Bazley against Temple for masses 2, 1 and 10 and charges −1, −1 and 20

In the 3D continuum (ħ = 1), three particles with masses 2, 1 and 10 and charges −1, −1 and 20 have
H = p₁²/4 + p₂²/2 + p₃²/20 + 1/r₁₂ − 20/r₁₃ − 20/r₂₃.
E is the bottom of the spectrum at zero total momentum.

Final and intermediate bounds are rounded outwards (lower ones down, upper ones up), with the masses around a fixed centre rounded up. Gaps come from the printed bounds.

1. Bazley's projection. Since p₃² = (p₁ + p₂)² = 0.4p₁² − 2p₂²/3 + (5/3)(0.6p₁ + p₂)², the kinetic energy is at least that of masses 1.86 and 1.08 around a fixed centre. Without 1/r₁₂ the ground state is exp(−37.2r₁₃ − 21.6r₂₃), at −372 − 216 = −588, and the next level is 162 higher. That alone gives E ≥ −588. The bare ground state has ⟨r₁₂⟩ = 3/74.4 + 3/43.2 − (3·37.2² + 7·37.2·21.6 + 3·21.6²)/(2·58.8³) ≤ 0.08229, so by Cauchy–Schwarz 1/r₁₂ is at least 1/0.08229 times its projector. That lifts this one state and leaves the next level where it is.
E ≥ −588 + min(1/0.08229, 162) ≥ −575.85. It also shows that H's second level is at least −426.

2. Unscreened exponents. For ψ = exp(−33.3r₁₃ − 18.2r₂₃),
Hψ/ψ = −514.849 − 0.02/r₁₃ + 0.02/r₂₃ + 1/r₁₂ − 60.606·cos θ, with θ the angle at 3.
1/r₁₃ has mean and standard deviation 33.3, and 1/r₂₃ has 18.2; cos θ has mean 0 and variance 1/3. These are independent. Particle 2's cloud has the potential 1/r − (18.2 + 1/r)e^(−36.4r), and ⟨1/r₁₂²⟩ = ∫k dk/((1 + k²/4435.56)(1 + k²/1324.96))².
⟨1/r₁₂⟩ = 33.3·18.2·(33.3² + 3·33.3·18.2 + 18.2²)/51.5³ ≈ 14.45727
⟨1/r₁₂²⟩ = 2·606.06²·1440.13/777.65² − 8·606.06⁴·ln(33.3/18.2)/777.65³ ≈ 362.8752, so Var(1/r₁₂) ≈ 153.86
⟨1/(r₁₂r₁₃)⟩ = 33.3²·18.2·69.7/51.5² ≈ 530.3691, so their covariance is about 48.942
⟨1/(r₁₂r₂₃)⟩ = 18.2²·33.3·84.8/51.5² ≈ 352.6699, so their covariance is about 89.548
⟨cos θ/r₁₂⟩ = 606.06²/51.5³ ≈ 2.6891
H's mean is −514.849 − 0.02·33.3 + 0.02·18.2 + 14.45727, between −500.70 and −500.69, so E ≤ −500.69. Its variance, about (0.02·33.3)² + (0.02·18.2)² + 60.606²/3 + 153.86 − 0.04·48.942 + 0.04·89.548 − 121.212·2.6891, is at most 1055.
Temple's inequality, mean − variance/(second level − mean), gives E ≥ −500.70 − 1055/(500.69 − 426) ≥ −514.83.

3. Screened exponents. For ψ = exp(−33r₁₃ − 17.7r₂₃),
Hψ/ψ = −499.0095 − 0.2/r₁₃ − 0.53/r₂₃ + 1/r₁₂ − 58.41·cos θ.
1/r₁₃ has mean and standard deviation 33, and 1/r₂₃ has 17.7.
⟨1/r₁₂⟩ = 33·17.7·(33² + 3·33·17.7 + 17.7²)/50.7³ ≈ 14.13859
⟨1/r₁₂²⟩ = 2·584.1²·1402.29/775.71² − 8·584.1⁴·ln(33/17.7)/775.71³ ≈ 347.4050, so Var(1/r₁₂) ≈ 147.51
⟨1/(r₁₂r₁₃)⟩ = 33²·17.7·68.4/50.7² ≈ 512.9102, so their covariance is about 46.337
⟨1/(r₁₂r₂₃)⟩ = 17.7²·33·83.7/50.7² ≈ 336.6433, so their covariance is about 86.390
⟨cos θ/r₁₂⟩ = 584.1²/50.7³ ≈ 2.6179
H's mean is −499.0095 − 0.2·33 − 0.53·17.7 + 14.13859, between −500.86 and −500.85, so E ≤ −500.85. Its variance, about (0.2·33)² + (0.53·17.7)² + 58.41²/3 + 147.51 − 0.4·46.337 − 1.06·86.390 − 116.82·2.6179, is at most 1001.
Temple's inequality gives E ≥ −500.86 − 1001/(500.85 − 426) ≥ −514.24.

Result: −514.24 ≤ E ≤ −500.85. Relative to the trial state's total binding, 500.85, the gaps are 17.4% (no repulsion), 15.0% (Bazley), 2.8% (Temple, unscreened exponents) and 2.7% (Temple, screened exponents). A large basis gives −501.99 (uncertified), 12.25 above the lower bound and 1.14 below the upper. By Eckart's inequality, the ground state's weight in exp(−33r₁₃ − 17.7r₂₃) is at least (500.85 − 426)/(514.24 − 426) ≥ 0.84.

Second case. Three particles with masses 2, 1 and 10 and charges −1/2, −1 and 20 have
H = p₁²/4 + p₂²/2 + p₃²/20 + 1/(2r₁₂) − 10/r₁₃ − 20/r₂₃.

1. Bazley's projection. Dropping p₃²/20 leaves the masses 2 and 1 around a fixed centre. Without 1/(2r₁₂) the ground state is exp(−20r₁₃ − 20r₂₃), at −100 − 200 = −300, and the next level is 75 higher. That alone gives E ≥ −300. The bare ground state has ⟨r₁₂⟩ = 35/(16·20) = 7/64, so by Cauchy–Schwarz 1/(2r₁₂) is at least (1/2)/(7/64) times its projector.
E ≥ −300 + min((1/2)/(7/64), 75) = −2068/7 ≥ −295.429. It also shows that H's second level is at least −225.

2. Unscreened exponents. For ψ = exp(−16.7r₁₃ − 18.2r₂₃),
Hψ/ψ = −265.849 + 0.02/r₁₃ + 0.02/r₂₃ + 1/(2r₁₂) − 30.394·cos θ, with θ the angle at 3.
1/r₁₃ has mean and standard deviation 16.7, and 1/r₂₃ has 18.2; cos θ has mean 0 and variance 1/3. These are independent. Particle 2's cloud has the potential 1/r − (18.2 + 1/r)e^(−36.4r), and ⟨1/r₁₂²⟩ = ∫k dk/((1 + k²/1115.56)(1 + k²/1324.96))².
⟨1/r₁₂⟩ = 16.7·18.2·(16.7² + 3·16.7·18.2 + 18.2²)/34.9³ ≈ 10.8821
⟨1/r₁₂²⟩ = 2·303.94²·610.13/52.35² − 8·303.94⁴·ln(18.2/16.7)/52.35³ ≈ 202.178, so Var(1/r₁₂) ≈ 83.758
⟨1/(r₁₂r₁₃)⟩ = 16.7²·18.2·53.1/34.9² ≈ 221.283, so their covariance is about 39.552
⟨1/(r₁₂r₂₃)⟩ = 18.2²·16.7·51.6/34.9² ≈ 234.346, so their covariance is about 36.292
⟨cos θ/r₁₂⟩ = 303.94²/34.9³ ≈ 2.1732
H's mean is −265.849 + 0.02·16.7 + 0.02·18.2 + (1/2)·10.8821, between −259.710 and −259.709, so E ≤ −259.709. Its variance, about (0.02·16.7)² + (0.02·18.2)² + 30.394²/3 + (1/4)·83.758 + 0.02·39.552 + 0.02·36.292 − 30.394·2.1732, is at most 264.6.
Temple's inequality, mean − variance/(second level − mean), gives E ≥ −259.710 − 264.6/(259.709 − 225) ≥ −267.334.

3. Screened exponents. For ψ = exp(−16.4r₁₃ − 18r₂₃),
Hψ/ψ = −258.888 − 0.16/r₁₃ − 0.2/r₂₃ + 1/(2r₁₂) − 29.52·cos θ.
1/r₁₃ has mean and standard deviation 16.4, and 1/r₂₃ has 18.
⟨1/r₁₂⟩ = 16.4·18·(16.4² + 3·16.4·18 + 18²)/34.4³ ≈ 10.72210
⟨1/r₁₂²⟩ = 2·295.2²·592.96/55.04² − 8·295.2⁴·ln(18/16.4)/55.04³ ≈ 196.2893, so Var(1/r₁₂) ≈ 81.326
⟨1/(r₁₂r₁₃)⟩ = 16.4²·18·52.4/34.4² ≈ 214.3752, so their covariance is about 38.533
⟨1/(r₁₂r₂₃)⟩ = 18²·16.4·50.8/34.4² ≈ 228.1055, so their covariance is about 35.108
⟨cos θ/r₁₂⟩ = 295.2²/34.4³ ≈ 2.1407
H's mean is −258.888 − 0.16·16.4 − 0.2·18 + (1/2)·10.72210, between −259.751 and −259.750, so E ≤ −259.750. Its variance, about (0.16·16.4)² + (0.2·18)² + 29.52²/3 + (1/4)·81.326 − 0.16·38.533 − 0.2·35.108 − 29.52·2.1407, is at most 254.3.
Temple's inequality gives E ≥ −259.751 − 254.3/(259.750 − 225) ≥ −267.069.

Result: −267.069 ≤ E ≤ −259.750. Relative to the trial state's total binding, 259.750, the gaps are 15.5% (no repulsion), 13.7% (Bazley), 2.9% (Temple, unscreened exponents) and 2.8% (Temple, screened exponents). A large basis gives −260.336 (uncertified). By Eckart's inequality, the ground state's weight in exp(−16.4r₁₃ − 18r₂₃) is at least (259.750 − 225)/(267.069 − 225) ≥ 0.82.